6 + 1 unequal charges on the sphere S² with the long-range repulsion −r

7 classical particles lie on the unit sphere in ℝ³: 6 of kind A with charge q = 1 and 1 of kind B with charge q = 2. A pair at chord distance r has the energy qq′ times −r. Enclose the lowest total energy E₀.

Bounds are rounded outwards (lower ones down, upper ones up). Unless stated otherwise, gaps come from the printed bounds.

With t = x·y = 1 − r²/2, two unit charges have f(t) = −(2 − 2t)^(1/2). The zonal polynomials of S² are P₁ = t, P₂ = (3t² − 1)/2, P₃ = (5t³ − 3t)/2, P₄ = (35t⁴ − 30t² + 3)/8, … By the addition theorem, Σ_ij z_i z_j P_k(t_ij) ≥ 0 for any weights z.

First take z = q. Then any h = Σ c_k P_k ≤ f with c₁, c₂, … ≥ 0 gives E₀ ≥ [64c₀ − 10h(1)]/2, as Σq = 8 and Σq² = 10. That is the Delsarte–Yudin problem for M = 32/5 ≈ 6.4 equal particles. If their low multipoles vanished, a particle's partners would have Σ t^j = M⟨t^j⟩ − 1, with the uniform average ⟨t^j⟩, that is −1, 1.1333, −1, 0.28, … The best h of degree m touches f at the nodes t of their Gauss or Radau rule, with weights w, and proves 5 Σ w f. The table uses the unrounded t and w.
m | t (w) | f(t) | lower bound
1 | −5/27 (5.4) | −1.540 | −41.570
2 | −1 (1.13), 1/33 (4.27) | −2.000, −1.393 | −41.031
3 | −0.895 (1.39), 0.062 (4.01) | −1.947, −1.370 | −41.006

A single h touches f at the same t for all pairs, whatever their charges. Instead give pairs of the kinds a and b their own h_ab = c_ab + Σ G_k[a, b] P_k ≤ f. If the matrices G_k are positive semidefinite, each multipole term T_k = ½ Σ_ij q_i q_j G_k[a_i, a_j] P_k(t_ij) is nonnegative, and E is a constant plus Σ_pairs qq′(f − h_ab) + Σ T_k. A certificate of degree 3, checked in interval arithmetic, is
h_AA = −1.3538 + 0.7482 P₁ + 0.1235 P₂ + 0.0236 P₃
h_AB = −1.37927 + 0.6923 P₁ + 0.072 P₂ + 0.0005 P₃
The lone B has no pair of its own, and G_k[B, B] = 0.6406, 0.042, 0.0001. The G_k pass an exact positivity test, with determinants 1.8×10⁻⁵, 3.0×10⁻⁶, 2.1×10⁻⁶. The constant is qq′c_ab for each pair, less ½q² Σ_k G_k[a, a] for each particle:
E₀ ≥ 15 × (−1.3538) + 12 × (−1.37927) − 3 × 0.8953 − 2 × 0.6827 = −40.90954.

Semidefinite programs give the best certificates. The middle columns are the dual optimum's nearest shell with at least 0.05 partners, as t (partners), and are uncertified.
degree | A around A | A around B | lower bound | seconds
1 | −0.089 (5) | −0.305 (6) | −41.518 | 0.07
2 | 0.177 (3.9) | −0.201 (5.15) | −40.9699 | 0.1
3 | 0.249 (3.32) | −0.152 (4.89) | −40.90801 | 0.1
4 | 0.25 (3.32) | −0.148 (4.84) | −40.90708 | 0.2
7 | 0.25 (3.32) | −0.148 (4.84) | −40.90708 | 0.3
14 | 0.25 (3.32) | −0.148 (4.84) | −40.90708 | 0.5

The best of 800 numerical descents (point group C5v) has its nearest pairs in these ranges (up to four in a row).
pairs | t (partners) | energy of all such pairs
A around A | 0.33 (1.67), 0.17 (1.67), −0.76 (1.67) | −21.605926
A around B | −0.17 (5), −1 (1) | −19.297607
So −40.90708 ≤ E₀ ≤ −40.90353. Relative to the correlation energy (the 4.904 saved over random positions), the gap is 2.1% with a single h of degree 3, and with matrices 13% at degree 1, 1.4% at 2, 0.091% at 3, 0.072% at 4, 0.072% at 7 and 0.072% at 14.

From unrounded values, the last gap comes from f − h on AA pairs (57%), T₂ (23%), T₃ (17%), f − h on AB pairs (3%) and other terms, each no larger (under 1% in all). In the degree-14 certificate, the top eigenvectors of G₁, G₂, …, times the charges, weight a B 1.85, 1.17, −0.01 times as much as an A, against the charge ratio 2.